Bazley's bounds for two particles on a 3-sphere, with dipolar repulsion

Two spin-½ fermions on the surface of a 3-sphere in ℝ⁴ have H = −½(∇₁² + ∇₂²) + V, with V = 3/r³ along the chord r, for unit radius. E is the second level of symmetry ³P°, whose states are functions of r times z₁ − z₂.

Bounds are rounded outwards (lower ones down, upper ones up). Gaps come from the printed numbers.

Write the state as f(r) times the free state with orbital momenta 0 and 1. On f, H = 3/2 + K + V, and means ⟨…⟩ have the weight r⁴(4 − r²)^(1/2) on [0, 2]. Here Krᵏ = ¼k(k + 6) rᵏ − k(k + 3) rᵏ⁻², so Kr² = −10 + 4r² and Kr⁴ = −28r² + 10r⁴. ⟨Krᵏ⟩ = 0 and ⟨r⟩ = μ = (512/105)/π ≈ 1.552140 give ⟨r⁻³⟩ = (35/128)μ, ⟨r⁻¹⟩ = (7/16)μ, ⟨r²⟩ = 5/2, ⟨r³⟩ = (8/3)μ, ⟨r⁴⟩ = 7, ⟨r⁵⟩ = (256/33)μ, ⟨r⁶⟩ = 21, ⟨r⁷⟩ = (10240/429)μ, ⟨r⁸⟩ = 66, ⟨r⁹⟩ = (32768/429)μ and ⟨r¹¹⟩ = (1835008/7293)μ.

K has eigenfunctions f₀ = 1, f₁ = 1 − (2/5)r² and f₂ = 1 − r² + (3/14)r⁴, at 0, 4 and 10, and ⟨f₁²⟩ = ⟨1 − (4/5)r² + (4/25)r⁴⟩ = 1 − 2 + 28/25 = 3/25 and ⟨f₂²⟩ = ⟨1 − 2r² + (10/7)r⁴ − (3/7)r⁶ + (9/196)r⁸⟩ = 1 − 5 + 10 − 9 + 297/98 = 3/98. If P projects on the first n, Schwarz's inequality gives Bazley's V ≥ P(PV⁻¹P)⁻¹P. K plus this smaller operator is an n × n matrix with all other levels untouched, so its levels are lower bounds. V⁻¹ = r³/3 needs
⟨f₀|r³|f₀⟩ = ⟨r³⟩ = (8/3)μ
⟨f₀|r³|f₁⟩ = ⟨r³ − (2/5)r⁵⟩ = (8/3)μ − (512/165)μ = −(24/55)μ
⟨f₁|r³|f₁⟩ = ⟨r³ − (4/5)r⁵ + (4/25)r⁷⟩ = (8/3)μ − (1024/165)μ + (8192/2145)μ = (40/143)μ
⟨f₀|r³|f₂⟩ = ⟨r³ − r⁵ + (3/14)r⁷⟩ = (8/3)μ − (256/33)μ + (5120/1001)μ = (24/1001)μ
⟨f₁|r³|f₂⟩ = ⟨r³ − (7/5)r⁵ + (43/70)r⁷ − (3/35)r⁹⟩ = (8/3)μ − (1792/165)μ + (44032/3003)μ − (32768/5005)μ = −(56/715)μ
⟨f₂|r³|f₂⟩ = ⟨r³ − 2r⁵ + (10/7)r⁷ − (3/7)r⁹ + (9/196)r¹¹⟩ = (8/3)μ − (512/33)μ + (102400/3003)μ − (32768/1001)μ + (196608/17017)μ = (168/2431)μ.
Normalized, V⁻¹ ≈ [[1.380, −0.6517, 0.07090], [−0.6517, 1.206, −0.6686], [0.07090, −0.6686, 1.168]], which is inverted before rounding.
For n = 2, inverting and adding K gives [[0.9733, 0.5259], [0.5259, 5.1134]], with second eigenvalue 3.04335 + √(2.07005² + 0.5259²) ≈ 5.179 < 10, so E − 3/2 ≥ 5.179.
For n = 3, inverting and adding K gives [[1.0849, 0.8054, 0.3951], [0.8054, 5.8124, 0.9886], [0.3951, 0.9886, 11.3981]], with second eigenvalue 5.755 < 18, so E − 3/2 ≥ 5.754.

From above, ⟨1/r³ − (2/5)/r⟩ = (35/128)μ − (7/40)μ = (63/640)μ and ⟨1/r³ − (4/5)/r + (4/25)r⟩ = (35/128)μ − (7/20)μ + (4/25)μ = (267/3200)μ give the Ritz matrix [[1.273, 1.323], [1.323, 7.238]], with second eigenvalue 4.2555 + √(2.9825² + 1.323²) ≈ 7.518. Here are the bounds on E − 3/2, with gaps relative to V's shift of this level, about 1.98.
n | lower | upper | gap
2 | 5.179 | 7.519 | 118%
3 | 5.754 | 6.102 | 18%
4 | 5.913 | 6.009 | 4.8%
8 | 5.9794 | 5.9809 | 0.076%
16 | 5.980615 | 5.980633 | 0.00091%
32 | 5.98062010 | 5.98062053 | 2.2×10⁻⁵%
Inner projections and Rayleigh–Ritz on 16 powers of r, odd ones included (0.12 s), give 5.980620375 ≤ E − 3/2 ≤ 5.980620395. Altogether 7.480620375 ≤ E ≤ 7.480620395.